Binary alloy on the double hcp lattice, with V₁, V₁′, V₁″, V₄′, ε_A and ε_B

The infinite double hcp lattice has sites (0,0,0), (0,0,2) of type A and (0,1,−1), (1,0,1) of type B, repeated with periods (1,1,0), (−1,2,0) and (0,0,4), with metric R² = x² + xy + y² + 2z². Each site has an occupation n = 0 or 1, and H = Σ V nᵢnⱼ, counting each pair once, with couplings labelled by symmetry class. A solute atom also costs ε_A on type A and ε_B on type B. A solute atom has n = 1, and a host atom n = 0.

class | R² | example | pairs per site
1 | 3 | (0,0,0) to (1,0,1), A–B | 3
1′ | 3 | (0,0,0) to (1,1,0), A–A | 3/2
1″ | 3 | (1,0,1) to (0,2,1), B–B | 3/2
4′ | 9 | (0,0,0) to (3,0,0), A–A | 3/2

Bound the least energy per site E₀ at each concentration θ from 0 to 1, for (V₁, V₁′, V₁″, V₄′, ε_A, ε_B) = (5, 3, −4, 1, 0, 4), (8, 7, 1, 2, 0, 2), (3, 2, 1, 1, 0, 0) and (8, 4, 3, 3, 7, 0).

With spatial averages θ = ⟨n⟩ and P = ⟨nᵢnⱼ⟩, the energy per site is E = 3V₁P₁ + (3/2)V₁′P₁′ + (3/2)V₁″P₁″ + (3/2)V₄′P₄′ + (1/2)ε_A θ_A + (1/2)ε_B θ_B. An inequality that holds in every state of a small cluster can be averaged over all the cluster's symmetry images. That makes it a linear constraint on these moments in any configuration, periodic or not. Below, a, b, c, … are the values on a cluster's sites, in order, and brackets give the classes of their pairs. Coexisting domains of two structures attain the chord between their points (θ, E). Kanamori's method proves a chord to be E₀ by writing E minus the chord as a sum of nonnegative terms. Overall θ = (θ_A + θ_B)/2.

For (5, 3, −4, 1, 0, 4), E = 2θ_B + 15P₁ + (9/2)P₁′ − 6P₁″ + (3/2)P₄′. A search of periodic cells suggests these structures, with moments (θ_A, θ_B, P₁, P₁′, P₁″, P₄′):
I: the pure host; (0, 0, 0, 0, 0, 0); θ = 0, E = 0
II: host atoms on type A and solute atoms on type B; (0, 1, 0, 0, 1, 0); θ = 1/2, E = −4
III: host atoms only at (0,0,0), (3,0,0), (1,1,0), (0,0,2), (3,0,2), (0,3,2), with periods (2,2,0), (−2,4,0), (0,0,4) (16-site cell, space group Cmce); (1/4, 1, 1/4, 0, 1, 0); θ = 5/8, E = −1/4
IV: host atoms only where 4x + 4y + z ≡ 0, 6 mod 8 (8-site cell, space group Imm2); (1/2, 1, 1/2, 1/6, 1, 1/6); θ = 3/4, E = 9/2
V: host atoms only at (0,0,0), (0,0,2), with periods (2,2,0), (−2,4,0), (0,0,4) (16-site cell, space group P6₃/mmc); (3/4, 1, 3/4, 1/2, 1, 1/2); θ = 7/8, E = 41/4
VI: the pure solute; (1, 1, 1, 1, 1, 1); θ = 1, E = 17

On the pair a (1,0,1), b (0,2,1) [types BB; in class 1″], L₁ = ⟨b(1−a)⟩ = θ_B − P₁″ ≥ 0.
Chord I–II is exact, as E + 8θ = 6L₁ + 4θ_A + 15P₁ + (9/2)P₁′ + (3/2)P₄′ ≥ 0.
On (0,0,0), (1,0,1) [types AB; in class 1], L₂ = ⟨(1−a)(1−b)⟩ = 1 − θ_A − θ_B + P₁ ≥ 0.
Chord II–III is exact, as E − (30θ − 19) = 2L₁ + 15L₂ + (9/2)P₁′ + 4(1 − P₁″) + (3/2)P₄′ ≥ 0.
On the centred triangle a (0,0,0), b (3,0,0), c (1,1,0), d (0,3,0) [types AAAA; ac, bc, cd in class 1′; ab, ad, bd in 4′], the integer N = a+b+c+d has ⟨N⟩ = 4θ_A and ⟨N²⟩ = 4θ_A + 6P₁′ + 6P₄′, so (N−1)(N−2) ≥ 0 gives L₃ = 1 − 4θ_A + 3P₁′ + 3P₄′ ≥ 0.
On the rhombus a (2,−1,0), b (0,0,0), c (3,0,0), d (1,1,0) [types AAAA; ab, ac, ad, bd, cd in 1′; bc in 4′], N = a+b+c+d has ⟨N⟩ = 4θ_A and ⟨N²⟩ = 4θ_A + 10P₁′ + 2P₄′, so (N−1)(N−2) ≥ 0 gives L₄ = 1 − 4θ_A + 5P₁′ + P₄′ ≥ 0.
Chord III–IV is exact, as E − (38θ − 24) = 15L₂ + (1/4)L₃ + (3/4)L₄ + 2(1 − θ_B) + 6(1 − P₁″) ≥ 0.
On the sites of L₃, N = a+b+c+d has ⟨N⟩ = 4θ_A and ⟨N²⟩ = 4θ_A + 6P₁′ + 6P₄′, so (N−2)(N−3) ≥ 0 gives L₅ = 3 − 8θ_A + 3P₁′ + 3P₄′ ≥ 0.
On the sites of L₄, N = a+b+c+d has ⟨N⟩ = 4θ_A and ⟨N²⟩ = 4θ_A + 10P₁′ + 2P₄′, so (N−2)(N−3) ≥ 0 gives L₆ = 3 − 8θ_A + 5P₁′ + P₄′ ≥ 0.
Chord IV–V is exact, as E − (46θ − 30) = 15L₂ + (1/4)L₅ + (3/4)L₆ + 6(1 − θ_B) + 6(1 − P₁″) ≥ 0.
On (0,0,0), (3,0,0) [types AA; in class 4′], L₇ = ⟨(1−a)(1−b)⟩ = 1 − 2θ_A + P₄′ ≥ 0.
On (0,0,0), (1,1,0) [types AA; in class 1′], L₈ = ⟨(1−a)(1−b)⟩ = 1 − 2θ_A + P₁′ ≥ 0.
Chord V–VI is exact, as E − (54θ − 37) = 15L₂ + (3/2)L₇ + (9/2)L₈ + 10(1 − θ_B) + 6(1 − P₁″) ≥ 0.

The formation energies E − 17θ are −25/2 (II), −87/8 (III), −33/4 (IV) and −37/8 (V). A linear program at fixed θ also bounds E₀, starting from the range that the one-site moments leave each term alone (Fréchet's inequalities). The table gives its bound at the θ of II, III, IV and V as larger clusters are admitted, and the worst gap there, relative to the 35/4 by which II beats a random arrangement with the same θ, which has E = 19/4.

θ | 1/2 | 5/8 | 3/4 | 7/8 | gap
each term alone (Fréchet) | −4 | −1/4 | 7/2 | 41/4 | 11%
plus L on ≤ 4 sites | −4 | −1/4 | 9/2 | 41/4 | 0

For (8, 7, 1, 2, 0, 2), E = θ_B + 24P₁ + (21/2)P₁′ + (3/2)P₁″ + 3P₄′. The candidates are:
I: θ = 0, E = 0
VII: solute atoms only at (0,0,0), (0,0,2), with periods (2,2,0), (−2,4,0), (0,0,4) (16-site cell, space group P6₃/mmc); (1/4, 0, 0, 0, 0, 0); θ = 1/8, E = 0
VIII: solute atoms only at (0,0,0), (0,2,1), (0,0,2), (2,0,3), with periods (2,2,0), (−2,4,0), (0,0,4) (16-site cell, space group P6₃/mmc); (1/4, 1/4, 0, 0, 0, 0); θ = 1/4, E = 1/4
IX: solute atoms only where 4x − y ≡ 0, 2, 7, 8, 10, 11, 13, 14, 19 mod 21 (28-site cell, space group P6₃/m); (1/7, 4/7, 0, 0, 2/7, 0); θ = 5/14, E = 1
II: θ = 1/2, E = 5/2
III: θ = 5/8, E = 17/2
IV: θ = 3/4, E = 67/4
V: θ = 7/8, E = 109/4
VI: θ = 1, E = 40

Chord I–VII is exact, as E = θ_B + 24P₁ + (21/2)P₁′ + (3/2)P₁″ + 3P₄′ ≥ 0.
Chord VII–VIII is exact, as E − (2θ − 1/4) = (1/4)L₃ + 24P₁ + (39/4)P₁′ + (3/2)P₁″ + (9/4)P₄′ ≥ 0.
On the regular tetrahedron a (2,−1,0), b (0,0,0), c (1,1,0), d (1,0,1) [types AAAB; ad, bd, cd in 1; ab, ac, bc in 1′], N = a+b+c+d has ⟨N⟩ = 3θ_A + θ_B and ⟨N²⟩ = 3θ_A + θ_B + 6P₁ + 6P₁′, so (N−1)(N−2) ≥ 0 gives L₉ = 1 − 3θ_A − θ_B + 3P₁ + 3P₁′ ≥ 0.
On the regular tetrahedron a (0,0,0), b (0,−1,1), c (1,0,1), d (−1,1,1) [types ABBB; ab, ac, ad in 1; bc, bd, cd in 1″], N = a+b+c+d has ⟨N⟩ = θ_A + 3θ_B and ⟨N²⟩ = θ_A + 3θ_B + 6P₁ + 6P₁″, so (N−1)(N−2) ≥ 0 gives L₁₀ = 1 − θ_A − 3θ_B + 3P₁ + 3P₁″ ≥ 0.
Chord VIII–IX is exact, as E − (7θ − 3/2) = L₉ + (1/2)L₁₀ + (39/2)P₁ + (15/2)P₁′ + 3P₄′ ≥ 0.
On (0,0,0), (0,−1,1), (1,0,1) [types ABB; ab, ac in 1; bc in 1″], (a+b+c−1)(a+b+c−2) ≥ 0 gives L₁₁ = 1 − θ_A − 2θ_B + 2P₁ + P₁″ ≥ 0.
Chord IX–II is exact, as E − ((21/2)θ − 11/4) = (5/4)L₉ + (3/2)L₁₁ + (69/4)P₁ + (27/4)P₁′ + 3P₄′ ≥ 0.
On the sites of L₁, L₁₂ = ⟨(1−a)(1−b)⟩ = 1 − 2θ_B + P₁″ ≥ 0.
Chord II–III is exact, as E − (48θ − 43/2) = 18L₂ + 2L₉ + (3/2)L₁₂ + (9/2)P₁′ + 3P₄′ ≥ 0.
Chord III–IV is exact, as E − (66θ − 131/4) = 24L₂ + (3/8)L₃ + (15/8)L₄ + (3/2)L₁₂ + 5(1 − θ_B) ≥ 0.
Chord IV–V is exact, as E − (84θ − 185/4) = 24L₂ + (3/8)L₅ + (15/8)L₆ + (3/2)L₁₂ + 14(1 − θ_B) ≥ 0.
Chord V–VI is exact, as E − (102θ − 62) = 24L₂ + 3L₇ + (21/2)L₈ + (3/2)L₁₂ + 23(1 − θ_B) ≥ 0.
The formation energies E − 40θ are −5 (VII), −39/4 (VIII), −93/7 (IX), −35/2 (II), −33/2 (III), −53/4 (IV) and −31/4 (V). At θ = 1/2 the linear program's bound, with Fréchet's inequalities always kept, drops from 5/2 to 15/8 without L₉. No other single L matters there.

For (3, 2, 1, 1, 0, 0), E = 9P₁ + 3P₁′ + (3/2)P₁″ + (3/2)P₄′. The candidates are:
I: θ = 0, E = 0
VIII: θ = 1/4, E = 0
IX: θ = 5/14, E = 3/7
II: θ = 1/2, E = 3/2
III: θ = 5/8, E = 15/4
IV: θ = 3/4, E = 27/4
V: θ = 7/8, E = 21/2
VI: θ = 1, E = 15

Chord I–VIII is exact, as E = 9P₁ + 3P₁′ + (3/2)P₁″ + (3/2)P₄′ ≥ 0.
Chord VIII–IX is exact, as E − (4θ − 1) = (1/2)L₉ + (1/2)L₁₀ + 6P₁ + (3/2)P₁′ + (3/2)P₄′ ≥ 0.
Chord IX–II is exact, as E − ((15/2)θ − 9/4) = (3/4)L₉ + (3/2)L₁₁ + (15/4)P₁ + (3/4)P₁′ + (3/2)P₄′ ≥ 0.
On (0,0,0), (1,1,0), (1,0,1) [types AAB; ac, bc in 1; ab in 1′], (a+b+c−1)(a+b+c−2) ≥ 0 gives L₁₃ = 1 − 2θ_A − θ_B + 2P₁ + P₁′ ≥ 0.
Chord II–III is exact, as E − (18θ − 15/2) = 3L₂ + (3/2)L₁₂ + 3L₁₃ + (3/2)P₄′ ≥ 0.
Chord III–IV is exact, as E − (24θ − 45/4) = 9L₂ + (3/8)L₃ + (3/8)L₄ + (3/2)L₁₂ ≥ 0.
Chord IV–V is exact, as E − (30θ − 63/4) = 9L₂ + (3/8)L₅ + (3/8)L₆ + (3/2)L₁₂ + 3(1 − θ_B) ≥ 0.
Chord V–VI is exact, as E − (36θ − 21) = 9L₂ + (3/2)L₇ + 3L₈ + (3/2)L₁₂ + 6(1 − θ_B) ≥ 0.
The formation energies E − 15θ are −15/4 (VIII), −69/14 (IX), −6 (II), −45/8 (III), −9/2 (IV) and −21/8 (V).

For (8, 4, 3, 3, 7, 0), E = (7/2)θ_A + 24P₁ + 6P₁′ + (9/2)P₁″ + (9/2)P₄′. The candidates are:
I: θ = 0, E = 0
X: solute atoms only where 2y + 3z ≡ 1 mod 6 (12-site cell, space group Cmcm); (0, 1/3, 0, 0, 0, 0); θ = 1/6, E = 0
XI: solute atoms only where 2y + 3z ≡ 1, 3 mod 6 (12-site cell, space group Cmcm); (0, 2/3, 0, 0, 1/3, 0); θ = 1/3, E = 3/2
IX: θ = 5/14, E = 25/14
II: θ = 1/2, E = 9/2
III: θ = 5/8, E = 91/8
IV: θ = 3/4, E = 20
V: θ = 7/8, E = 243/8
VI: θ = 1, E = 85/2

Chord I–X is exact, as E = (7/2)θ_A + 24P₁ + 6P₁′ + (9/2)P₁″ + (9/2)P₄′ ≥ 0.
Chord X–XI is exact, as E − (9θ − 3/2) = (3/2)L₁₀ + (1/2)θ_A + (39/2)P₁ + 6P₁′ + (9/2)P₄′ ≥ 0.
Chord XI–IX is exact, as E − (12θ − 5/2) = L₁₀ + (3/2)L₁₁ + 18P₁ + 6P₁′ + (9/2)P₄′ ≥ 0.
Chord IX–II is exact, as E − (19θ − 5) = (1/2)L₉ + (9/2)L₁₁ + (27/2)P₁ + (9/2)P₁′ + (9/2)P₄′ ≥ 0.
Chord II–III is exact, as E − (55θ − 23) = (27/2)L₂ + (1/2)L₉ + (9/2)L₁₂ + (9/2)L₁₃ + (9/2)P₄′ ≥ 0.
Chord III–IV is exact, as E − (69θ − 127/4) = 24L₂ + (11/8)L₃ + (3/8)L₄ + (9/2)L₁₂ + (3/2)(1 − θ_B) ≥ 0.
Chord IV–V is exact, as E − (83θ − 169/4) = 24L₂ + (11/8)L₅ + (3/8)L₆ + (9/2)L₁₂ + (17/2)(1 − θ_B) ≥ 0.
Chord V–VI is exact, as E − (97θ − 109/2) = 24L₂ + (9/2)L₇ + 6L₈ + (9/2)L₁₂ + (31/2)(1 − θ_B) ≥ 0.
The formation energies E − (85/2)θ are −85/12 (X), −38/3 (XI), −375/28 (IX), −67/4 (II), −243/16 (III), −95/8 (IV) and −109/16 (V).

The searches whose results were kept took 0.9 s.